A lower bound from overlapping impurity models for a C₂₄H₁₈ non-Kekulé diradical with four hexagons in the Hubbard model

The molecule is C₂₄H₁₈, with the SMILES [CH](c1ccccc1)c1cccc2cccc([CH]c3ccccc3)c12. Its 24 carbons, numbered in that order, have one π orbital each, and the 27 bonds are 1–2–…–7, 8–9–…–23, 1–8, 2–7, 8–24, 12–24, 16–24 and 18–23. The Hamiltonian is H = −t Σ hᵢⱼ + U Σ nᵢ↑nᵢ↓, where hᵢⱼ = Σσ (c†ᵢσ cⱼσ + h.c.) hops along a bond. Here t = 1 and U = 2, so energies are in units of t.

We bound E₀, the lowest energy of this finite lattice model with 24 π electrons, by writing H as small impurity models plus free electrons.

Bounds are rounded outwards (lower ones down, upper ones up). Gaps and their percentages come from the printed numbers.

The Hückel levels are ±2.442, ±2.157, ±2.087, ±1.732, ±1.559, ±1.314, ±1.119, ±1 (three times), ±0.789 and 0 (twice), so 24 free electrons leave an open shell, with two in the two orbitals at 0. The best determinant found, with Sᶻ = 1, gives −20.766 and a matrix-product state of bond dimension 320 gives E₀ ≤ −22.163. The difference, 1.397, serves as the correlation energy.

Let P be the spin-summed density matrix of free electrons at a temperature τ. For τ = 0.5, the best of seven tried for single atoms, the chemical potential is 0.00 and the occupations, each rounded from its full value, are 1.98, 1.97 (×2), 1.94, 1.92, 1.87, 1.81, 1.76 (×3), 1.66, 1.00 (×2), 0.34, 0.24 (×3), 0.19, 0.13, 0.08, 0.06, 0.03 (×2) and 0.02. In P, atom i is tied to just one other orbital, its bath fᵢ ∝ Σ Pᵢⱼcⱼ over j ≠ i. Since 2n↑n↓ = (n − 1)² + (n − 1), we take from H, for each atom, the two-orbital piece (nᵢ − 1)² − vΣσ(c†ᵢσfᵢσ + h.c.), with fᵢ normalized. What remains has no interaction, and the lowest energies of all the parts add up to a lower bound, although the fᵢ overlap. A piece's lowest energy is 0.5 − √(0.25 + 4v²). Below, fᵢ is row i of 100P, rounded and without its smallest entries, for the first of the equivalent atoms; v is tuned; and the slack is the piece's mean in the symmetry-averaged trial state less its bound.

atoms | fᵢ ∝ | v | energy ≥ | slack
1, 17 | 51c₈ + 50c₂ − 7c₁₀ − 6c₄ − 6c₆ − 6c₁₆ − 5c₁₂ | 0.38 | −0.4098 | 0.159
2, 18 | 51c₃ + 51c₇ + 50c₁ − 16c₅ − 7c₉ − 6c₂₄ + 3c₁₁ | 0.69 | −0.9678 | 0.052
3, 7, 19, 23 | 59c₄ + 51c₂ − 17c₆ − 7c₈ | 0.44 | −0.5122 | 0.077
4, 6, 20, 22 | 59c₃ + 57c₅ − 17c₇ − 6c₁ | 0.64 | −0.8742 | 0.038
5, 21 | 57c₄ + 57c₆ − 16c₂ + 3c₈ | 0.44 | −0.5122 | 0.074
8, 16 | 51c₁ + 51c₉ + 46c₂₄ − 14c₁₁ − 7c₃ − 7c₇ − 6c₁₇ − 5c₁₅ + 3c₅ − 3c₁₃ | 0.63 | −0.8556 | 0.060
9, 15 | 58c₁₀ + 51c₈ − 14c₁₂ − 7c₂ − 5c₁₆ + 4c₁₄ | 0.41 | −0.4605 | 0.100
10, 14 | 58c₉ + 58c₁₁ − 14c₂₄ − 7c₁ − 7c₁₃ + 4c₁₅ | 0.61 | −0.8185 | 0.044
11, 13 | 58c₁₀ + 51c₁₂ − 14c₈ − 7c₁₄ + 3c₂ − 3c₁₆ | 0.37 | −0.3931 | 0.100
12 | 51c₁₁ + 51c₁₃ + 48c₂₄ − 14c₉ − 14c₁₅ − 5c₁ − 5c₁₇ | 0.73 | −1.0433 | 0.050
24 | 48c₁₂ + 46c₈ + 46c₁₆ − 14c₁₀ − 14c₁₄ − 6c₂ − 6c₁₈ | 0.52 | −0.6540 | 0.095

The 24 pieces add up to at least −16.0779. H's one-body matrix less theirs has eigenvalues e = ±1.1775, ±0.8783, ±0.7973, ±0.5469, ±0.3909, ±0.2263, ±0.0887, ±0.0036 (twice), ±0.0014, ±0.0003 and 0 (twice), and the remainder is Σ e(n − 1) over those orbitals. With 24 electrons Σ e(n − 1) is at least −8.230, so E₀ ≥ −8.23 − 16.0779 = −24.3079. The 24 pieces' slacks add up to 1.783, which is 83% of the 2.1449 between this and the upper bound.

With P unrounded, τ sets how far the baths reach. A piece can also be a bond with its baths (orthogonalized to it and each other), any one-body terms and tuned shares of U. Each bound is found and verified in about 0.7 s for atoms and 2.2 s for bonds, and gaps are shares of the correlation energy.

τ | neighbours' share of Σ Pᵢⱼ², i ≠ j | E₀ ≥ from 24 atoms | gap | E₀ ≥ from 27 bonds | gap
0.1 | 89% | −24.501 | 167% | −23.449 | 92%
0.2 | 90% | −24.459 | 164% | −23.415 | 90%
0.3 | 91% | −24.364 | 158% | −23.327 | 83%
0.5 | 95% | −24.282 | 152% | −23.165 | 72%
0.7 | 97% | −24.393 | 160% | −23.103 | 67%
1 | 99% | −24.669 | 179% | −23.159 | 71%
2 | 99.9% | −25.178 | 216% | −23.389 | 88%

Without baths, the bounds and gaps are −32.397 (733%) for atoms, −29.663 (537%) for bonds, −26.065 (279%) for triples and −23.957 (128%) for connected sets of four. At best, −23.103 ≤ E₀ ≤ −22.163. At other U, the best of those temperatures give:

U | best determinant | E₀ ≤ | τ | E₀ ≥ from atoms | gap | τ | E₀ ≥ from bonds | gap
0.5 | −29.453 | −29.534 | 0.2 | −30.077 | 670% | 0.2 | −29.810 | 341%
1 | −26.524 | −26.884 | 0.3 | −27.934 | 292% | 0.3 | −27.422 | 149%
4 | −12.503 | −15.183 | 1 | −18.853 | 137% | 1 | −16.541 | 51%
8 | −6.613 | −8.556 | 2 | −12.190 | 187% | 2 | −9.717 | 60%